One electron on the bare nuclei of C₃H₆OS (SMILES SC1COC1)

The 11 nuclei of C₃H₆OS are fixed by this idealized Z-matrix, in bohr and degrees:
S1
C2 S1 3.46
C3 C2 2.89 S1 112.9
O4 C3 2.74 C2 91.9 S1 107
C5 O4 2.74 C3 90.9 C2 6
H6 S1 2.54 C2 97.9 C3 −47
H7 C2 2.07 S1 114 H6 180
H8 C3 2.07 C2 114.8 S1 −139
H9 C3 2.07 C2 117.7 S1 −8
H10 C5 2.07 C2 114.8 S1 139
H11 C5 2.07 C2 117.7 S1 8
One nonrelativistic electron in ℝ³ has H = −½Δ − Σ Zᵢ/rᵢ in atomic units. We enclose the deepest levels of this ion, C₃H₆OS⁴⁷⁺.

Bounds are rounded outwards (lower ones down, upper ones up). Percentages come from the printed numbers.

Near a nucleus Z, the other 10 attract by Φ + U₁ + U₂ + …, where the multipole Uₗ has the angular mean square (Mₗrˡ)²/(2l+1), so M₁ is the field. Its 1s level should be near e = −Z²/2 − Φ. Distances are shown rounded, but all sums use them unrounded.
S1: Φ = 6/3.46 + 6/5.30 + 8/6.44 + 6/5.31 + 1/2.54 + 1/4.70 + 1/6.98 + 1/5.38 + 1/6.99 + 1/5.39 ≈ 6.503, so e ≈ −134.503. The fields, 0.50 from C2, 0.21 from C3, 0.21 from C5, 0.19 from O4 and 6 more, combine to M₁ = 1.21; M₂ = 0.209 and M₃ = 0.056.

Cutting space into disjoint balls and their exterior, with Neumann conditions, lowers every level. For a nucleus alone in a ball of radius d, the slopes of hydrogen's regular s and p solutions at Zd give floors, in units of Z²: S (d = 1) has its first two levels above −0.501×256 and −0.126×256; O (d = 0.6) has no level under −0.509×64; C (d = 0.7) has no level under −0.522×36; H (d = 0.6) has no level under −2.557. In O4's ball the others attract by at most Σ Z/(distance − 0.6) ≈ 16/5.84 + 6/3.45 + 2×6/2.14 + 1/5.20 + 1/4.97 + 4×1/3.38, which rounds up to 11.7. The exterior's potential is harmonic, so it is lowest on some ball's surface. For each ball, here are that attraction, the floors under its first two levels, and the floor under the potential on its surface.
ball | others | first | second | surface
S1 | 8.5 | −136.8 | −40.8 | −24.5
C2 | 15.8 | −34.6 | – | −24.4
C3 | 14.5 | −33.3 | – | −23.1
O4 | 11.7 | −44.3 | – | −25.1
C5 | 14.4 | −33.2 | – | −23.0
H6 (the worst H) | 14.8 | −17.4 | – | −16.5
So at most one level lies under ρ = −44.3, set by O4's first level, and the ground energy is at least −136.8, against −1152 for the united atom. The balls tried give no ρ a full hartree above the 1s levels of C and O, so those aren't enclosed.

With that count, Temple's lower bound lies about σ²/(−44.3 − e) under the energy of a trial function with variance σ². A plain 1s has σ² ≈ M₁²/Z² + 9M₂²/2Z⁴ + 45M₃²/Z⁶. The factor 1 + Σ Uₗ(1/(lZ²) + r/((l+1)Z)), over l ≤ L, cancels those multipoles and gains about 9M₁²/4Z⁴ + 15M₂²/2Z⁶ + 525M₃²/8Z⁸.
S1: σ² ≈ 1.21²/256 + 0.209²/14564 + 0.056²/372827 ≈ 0.0057, and with every remainder bounded it is at most 0.0058, costing 0.0058/90.2 = 6.4×10⁻⁵. Polarizing gains 5.0×10⁻⁵ + 2.0×10⁻⁸ + 4.8×10⁻¹¹, and leaves σ² ≤ 3.4×10⁻⁶, 2.8×10⁻⁸, 1.9×10⁻⁸ for L = 1, 2, 3.

Temple's and Ritz's bounds take 0.1 s of interval arithmetic. The table has the level's enclosure without polarization, its widths before rounding as L grows, and the best enclosure.
level | near | L=0 | widths at L=1, 2, 3 | best | width/Φ
1 | S1 | [−134.502619, −134.502554] | 4×10⁻⁸, 3×10⁻¹⁰, 2×10⁻¹⁰ | [−134.502605073, −134.502605072] | 2×10⁻⁸%

To more digits S1's e is in [−134.5025550, −134.5025549], so level 1 lies between 5.00×10⁻⁵ and 5.02×10⁻⁵ below it. The balls' −136.8 was 1.7% too low.